Casimir inequalities for a spin-(1, 1, 3/2) Heisenberg strip with three sites, two squares and one hexagon per cell

Each cell n ∈ ℤ has spins aₙ, bₙ and cₙ of lengths 1, 1 and 3/2 (ħ = 1), and

H = Σₙ [−2 (aₙ·bₙ + aₙ·cₙ + cₙ·aₙ₊₂ + bₙ·bₙ₊₁) + aₙ·aₙ₊₁].

Bound the ground-state energy per cell, e, in exact rationals by adding angular momenta.

Bounds and percentage ranges are rounded outwards (lower ends down, upper ends up). The gap and percentages come from the printed bounds.

Averaged over n, let x = ⟨aₙ·bₙ⟩, y = ⟨aₙ·cₙ + cₙ·aₙ₊₂⟩/2, z = ⟨aₙ·aₙ₊₁⟩ and u = ⟨bₙ·bₙ₊₁⟩, so that e = −2x − 4y + z − 2u. A block here is two groups of spins, with one coupling inside each and one between them. The pairs in a group of total length A add up to [A(A + 1) − Σs(s + 1)]/2, and groups of lengths A ≥ B have a scalar product in [−B(A + 1), AB]. A block's lowest level, averaged over its images under the lattice's symmetries, is a linear inequality on the means, and a linear program combines these.

Single bonds give x ≤ 1, y ≤ 3/2, z ≥ −2 and u ≤ 1, so e ≥ −2 − 6 − 2 − 2 = −12.

Blocks of three spins:
- a₂·(a₁ + a₃) ≥ −1×(2 + 1), so z ≥ −3/2 (the last optimum had −2).
Then e = −2x − 4y + z − 2u ≥ −2 − 6 − 3/2 − 2 = −23/2 = −11.5. An optimal point is x = 1, y = 3/2, z = −3/2, u = 1. Such blocks of four, five or six gain nothing in x, y, z and u alone.

Bring in the uncoupled p = ⟨aₙ·bₙ₊₁ + bₙ·aₙ₊₁⟩/2, which must cancel in the end:
- With a₁ + a₂ of length 0, 1 or 2, −b₁·(a₁ + a₂) + a₁·a₂ is at least 0 − 2 = −2, −1 − 1 = −2 or −2 + 1 = −1, so −x + z − p ≥ −2.
- With b₁ + a₂ of length 0, 1 or 2, −2 b₂·(b₁ + a₂) + b₁·a₂ is at least 0 − 2 = −2, −2 − 1 = −3 or −4 + 1 = −3, so −2x − 2u + p ≥ −3.
Then e = (2/3)(−x + z − p) + (2/3)(−2x − 2u + p) − 4y + (1/3)z − (2/3)u ≥ −4/3 − 2 − 6 − 1/2 − 2/3 = −21/2 = −10.5. An optimal point is x = 1/2, y = 3/2, z = −3/2, u = 1, p = 0.

Bring in the uncoupled q = ⟨bₙ·bₙ₊₂⟩, which must cancel in the end:
- With b₁ + a₂ + b₃ of length 0, 1, 2 or 3, −3 b₂·(b₁ + a₂ + b₃) + b₁·a₂ + b₁·b₃ + a₂·b₃ is at least 0 − 3 = −3, −3 − 2 = −5, −6 + 0 = −6 or −9 + 3 = −6, so −3x − 6u + 2p + q ≥ −6.
- b₁·b₃ ≤ 1×1, so q ≤ 1.
Then e = (3/4)(−x + z − p) + (1/4)(−2x − 2u + p) + (1/4)(−3x − 6u + 2p + q) − 4y + (1/4)z − (1/4)q ≥ −3/2 − 3/4 − 3/2 − 6 − 3/8 − 1/4 = −83/8 = −10.375. An optimal point is x = 5/8, y = 3/2, z = −3/2, u = 13/16, p = −1/8, q = 1.

All two-group blocks of up to six among nine consecutive spins (ordered a₁, b₁, c₁, a₂, …), with 18 unknowns, give e ≥ −10.3046 from 12 inequalities, a separate certificate that is not printed. The uncoupled p and q were picked with hindsight, by trying subsets of the means in this program's certificate.

From above, take products of blocks in which two groups at full length are coupled to their least total spin. The projection theorem gives the moments, and a bond between blocks has their product. Periods of 1, 2 and 3 cells were searched.
- Single spins, repeated every cell: point a₁, b₁, c₁ up. Then x = 1, y = 3/2, z = 1 and u = 1, so e ≤ −9.
- Pairs: nothing lower was found.
- Up to five spins: nothing lower was found.

Numerically, locally translation-invariant density matrices on 7 spins certify e ≥ −9.893 (1 s for the best cluster tried), and a matrix-product state of bond dimension 32 certifies e ≤ −9.767 (2 s). The gap between the rational bounds −10.3046 (from all two-group blocks) and −9 is 1.30, about 13% of |e| ≈ 9.767. By the numerical bounds, the rational lower bound's own error is 31 to 42% of that gap.

The matrix-product state has x = 0.5858, y = 1.4904, z = −0.8036, u = 0.9151, p = 0.1927 and q = 0.9944 (uncertified). Its excess over −83/8 is the sum of each inequality's slack times its multiplier:

inequality | slack | multiplier | product
−x + z − p ≥ −2 | 0.4179 | 3/4 | 0.3134
−2x − 2u + p ≥ −3 | 0.1909 | 1/4 | 0.0477
−3x − 6u + 2p + q ≥ −6 | 0.1318 | 1/4 | 0.0330
y ≤ 3/2 | 0.0096 | 4 | 0.0384
z ≥ −3/2 | 0.6964 | 1/4 | 0.1741
q ≤ 1 | 0.0056 | 1/4 | 0.0014

These products, from the rounded means, add up to 0.6080.